Bounds on the lowest ²B₂ and ⁴B₂ levels of He₅⁷⁺ (twisted bow tie, R = 1.25 bohr)

Three electrons move in the continuum around fixed nuclei: the equilateral triangles He(1)–He(2)–He(3) and He(1)–He(4)–He(5), of side R, point in opposite directions from He(1), in perpendicular planes, where R = 1.25. In atomic units Ĥ = h₁ + h₂ + h₃ + 1/r₁₂ + 1/r₁₃ + 1/r₂₃, with h = −∇²/2 − 2/r_He(1) − 2/r_He(2) − 2/r_He(3) − 2/r_He(4) − 2/r_He(5). Energies omit the nuclear repulsion, 6·4/1.25 + 4·4/2.3385 ≈ 26.042. The point group is D2d, with He(1) at (0, 0, 0) and He(2) at (0.44, −0.44, 1.08) and the others placed by symmetry. In each of the sectors ²B₂ (transforming like z) and ⁴B₂, the levels are E₀ ≤ E₁ ≤ …, with each multiplet counted once. Enclose E₀.

Bounds are rounded outwards (lower ones and ρ down, upper ones up). Percentage gaps come from the printed numbers.

The simplest bound unites the centres. With the hydrogen-like g_A = −∇²/2 − 10/r_A, h = (1/5)g_He(1) + (1/5)g_He(2) + (1/5)g_He(3) + (1/5)g_He(4) + (1/5)g_He(5), so dropping the repulsion and filling each g's shells gives at least −112.5 for doublets (1s² 2s) and −75 for quartets (1s 2s 2p). The states of h below −2.27 are counted by the eigenvalues above 1 of its Birman–Schwinger kernel. Expanding that in 1925 Sturmians, with a bound on the rest, shows that eigenvalue number 28 is at most 0.985, so there are only 27: 6×a₁ + 6×b₂ + 6×e + 2×b₁ + a₂. Gaussian orbitals |i⟩ approximate those, and a₁ + b₂ more allow for correlation. Bounds on their residuals prove h ≥ Σ eᵢ|i⟩⟨i| − 2.27(1 − P), where P projects on all 29. These are the main ones used below, with their radius about the centre of charge, their mean inverse distance from each kind of centre (which shows where they sit) and their e:

orbital | √⟨r²⟩ | ⟨1/r_He(1)⟩ | ⟨1/r_He(2)⟩ | e
1a₁ | 0.858 | 1.91 | 0.87 | −8.545
1b₂ | 1.26 | 0.92 | 1.02 | −7.342
2a₁ | 1.31 | 1.42 | 0.94 | −6.162
1e | 1.33 | 0.87 | 0.95 | −6.120
2e | 1.4 | 0.85 | 0.74 | −4.804
3a₁ | 1.7 | 0.81 | 0.60 | −4.247
2b₂ | 1.9 | 0.78 | 0.65 | −3.902
3b₂ | 1.8 | 0.66 | 0.61 | −3.839
1b₁ | 1.8 | 0.67 | 0.57 | −3.742
4a₁ | 2.3 | 0.61 | 0.57 | −3.347

Without repulsion a configuration has its bare energy, the sum of its e. Bazley's projection restores part of the repulsion: by Cauchy–Schwarz, 1/r₁₂ is at least the operator that is (Q r₁₂ Q)⁻¹ on a set Q of orbital pairs and 0 elsewhere. One use of it is to split Ĥ into pairs, as half the sum of hᵢ + hⱼ + 2/rᵢⱼ. Each term is then above −14.613 (³B₂) as a triplet and −15.141 (¹A₁) as a singlet. That gives (3/4)(−14.613 − 15.141) ≥ −22.316 for doublets, which have on average 3/2 pairs of each kind, and (3/2)(−14.613) ≥ −21.920 for quartets, whose three pairs are all triplets. With the three projected repulsions kept together, a state with an electron outside P is only known to lie above the other two electrons' bound plus that electron's −2.27. That is a ceiling on the bounds, at −16.048 − 2.27 = −18.318 for doublets and −15.234 − 2.27 = −17.504 for quartets. With all pairs in Q, the sectors with the lowest bounds are:

sector | lowest configuration | bare | configurations | E₀ ≥
²B₂ | (1a₁)² 1b₂ | −8.545 − 8.545 − 7.342 = −24.432 | 1130 | −21.952
²A₁ | (1a₁)² 2a₁ | −8.545 − 8.545 − 6.162 = −23.252 | 1130 | −21.046
²E | (1a₁)² 1e | −8.545 − 8.545 − 6.120 = −23.210 | 2020 | −20.788
²B₁ | (1a₁)² 1b₁ | −8.545 − 8.545 − 3.742 = −20.832 | 910 | −18.871
²A₂ | 1a₁ (1e)² | −8.545 − 6.120 − 6.120 = −20.785 | 910 | −18.736
⁴B₂ | 1a₁ 1b₂ 2a₁ | −8.545 − 7.342 − 6.162 = −22.049 | 470 | −20.099
⁴E | 1a₁ 1b₂ 1e | −8.545 − 7.342 − 6.120 = −22.007 | 926 | −20.074
⁴A₂ | 1a₁ (1e)² | −8.545 − 6.120 − 6.120 = −20.785 | 438 | −18.929
⁴A₁ | 1a₁ 1b₂ 2b₂ | −8.545 − 7.342 − 3.902 = −19.789 | 464 | −18.057
⁴B₁ | 1b₂ (1e)² | −7.342 − 6.120 − 6.120 = −19.582 | 430 | −17.865

The next bare energies in ²B₂ are 1a₁ 1b₂ 2a₁ at −22.049, (1a₁)² 2b₂ at −20.992 and (1a₁)² 3b₂ at −20.929. The next bare energies in ⁴B₂ are 1a₁ 1b₂ 3a₁ at −20.134, 1a₁ 1e 2e at −19.469 and 1a₁ 1b₂ 4a₁ at −19.234. With Q limited to pairs of the lowest orbitals (35 s in all), the ceiling and the first two levels' bounds are:

orbitals | ²B₂ ceiling | E₀ ≥ | E₁ ≥ | ⁴B₂ ceiling | E₀ ≥ | E₁ ≥
2 | −18.424 | −22.151 | −21.452 | −17.559 | −21.452 | −19.537
3 | −18.375 | −22.079 | −20.786 | −17.527 | −20.210 | −19.505
5 | −18.364 | −22.056 | −19.997 | −17.527 | −20.210 | −19.505
8 | −18.348 | −22.029 | −19.981 | −17.524 | −20.204 | −18.602
11 | −18.344 | −21.997 | −19.794 | −17.512 | −20.155 | −18.590
17 | −18.337 | −21.985 | −19.747 | −17.510 | −20.133 | −18.389
27 | −18.330 | −21.968 | −19.724 | −17.506 | −20.115 | −18.370
28 | −18.321 | −21.960 | −19.710 | −17.506 | −20.112 | −18.363
29 | −18.318 | −21.952 | −19.689 | −17.504 | −20.099 | −18.361

For a normalized ψ of K symmetrized correlated Gaussians, λ = ⟨Ĥ⟩ is an upper bound and r = (Ĥ − λ)ψ is the residual. If λ < ρ ≤ E₁, then (Ĥ − E₀)(Ĥ − ρ) ≥ 0, which gives Temple's E₀ ≥ λ − ‖r‖²/(ρ − λ). Even with half its kinetic energy, h is certified to stay above −11.3. So with T the electrons' kinetic energy and any s > 0, Ĥ + c ≥ (T + s)/2 for c = 33.9 + s/2. Dividing the product by Ĥ + c discounts the residual's short wavelengths, and gives the weighted bound E₀ ≥ λ − μ(ρ + c)/(ρ − λ) for a certified μ ≥ 2⟨r|(T + s)⁻¹|r⟩. Both norms are rounded up far enough to cover the rounding of λ.

²B₂ has ρ = −19.689, s = 5 and c = 36.4:

K | λ | ‖r‖² | μ | Temple's bound | weighted bound | seconds
1 | −20.948 | 17.5 | 1.03 | −34.9 | −34.620 | 0.2
2 | −21.426 | 17.0 | 0.621 | −31.22 | −27.401 | 0.5
4 | −21.645 | 13.5 | 0.289 | −28.55 | −24.115 | 1
8 | −21.749 | 10.7 | 0.153 | −26.95 | −22.991 | 2.6
16 | −21.801 | 7.89 | 0.0632 | −25.54 | −22.302 | 8.3
32 | −21.823 | 4.02 | 0.0205 | −23.71 | −21.984 | 26
64 | −21.8308 | 2.59 | 0.00602 | −23.05 | −21.8778 | 110

In the last row ρ − λ = 2.1418, so the weighted bound subtracts 0.00602·16.711/2.1418 ≤ 0.0470.

⁴B₂ has ρ = −18.361, s = 5 and c = 36.4:

K | λ | ‖r‖² | μ | Temple's bound | weighted bound | seconds
1 | −19.397 | 21.0 | 0.887 | −39.7 | −34.842 | 0.3
2 | −19.653 | 18.9 | 0.563 | −34.3 | −27.514 | 0.6
4 | −19.912 | 13.4 | 0.187 | −28.56 | −22.087 | 1.3
8 | −19.981 | 10.1 | 0.0778 | −26.22 | −20.848 | 3.5
16 | −20.008 | 5.68 | 0.0280 | −23.46 | −20.315 | 8.8
32 | −20.0195 | 3.30 | 0.00764 | −22.01 | −20.1026 | 34
64 | −20.0223 | 1.75 | 0.00213 | −21.08 | −20.0455 | 120

In the last row ρ − λ = 1.6613, so the weighted bound subtracts 0.00213·18.039/1.6613 ≤ 0.0232.

Here are the lower bounds together. In brackets is each one's gap to the best upper bound, relative to the ionization energy (the ion's ground energy, from a separate trial function, less this level's upper bound: −15.981 + 21.830 = 5.849 for ²B₂) and the mean electron repulsion (1.958 for ⁴B₂).

method | ²B₂ | ⁴B₂
united centres | −112.5 (1550%) | −75 (2808%)
bare | −24.432 (44%) | −22.049 (104%)
pairs | −22.316 (8.3%) | −21.920 (97%)
Bazley, 29 orbitals | −21.952 (2.1%) | −20.099 (3.9%)
Temple | −23.05 (21%) | −21.08 (54%)
weighted | −21.8778 (0.80%) | −20.0455 (1.2%)
E₀ ∈ | [−21.8778, −21.8308] | [−20.0455, −20.0223]

⁴B₂ − ²B₂ is in [1.7853, 1.8555], and the first row whose bound on ⁴B₂ proves that order is "Bazley, 29 orbitals". Adding at least 26.041 for the centres puts ²B₂ above 4.163, at least 10.163 above separated ground-state He⁺ + He⁺ + He⁺ + He²⁺ + He²⁺ (−2 − 2 − 2 = −6). Adding at least 26.041 for the centres puts ⁴B₂ above 5.995, at least 11.995 above separated ground-state He⁺ + He⁺ + He⁺ + He²⁺ + He²⁺. The lowest doublet is ²B₂, as the same methods give ²A₁ ≥ −21.046, ²E ≥ −20.788, ²B₁ ≥ −18.871 and at least −18.736 in every other sector. With only ⁴E ≥ −20.074 from Bazley's projection, this does not prove ⁴B₂ to be the lowest quartet. The last trial functions have these means, which are not bounds (Σ runs over the electrons or their pairs, and equivalent centres are averaged):

state | kinetic energy | r₁₂ | Σ1/rᵢⱼ | Σ1/r_He(1) | Σ1/r_He(2)
²B₂ | 6.356 | 1.57 | 2.393 | 4.162 | 2.782
⁴B₂ | 8.573 | 1.81 | 1.958 | 4.098 | 2.795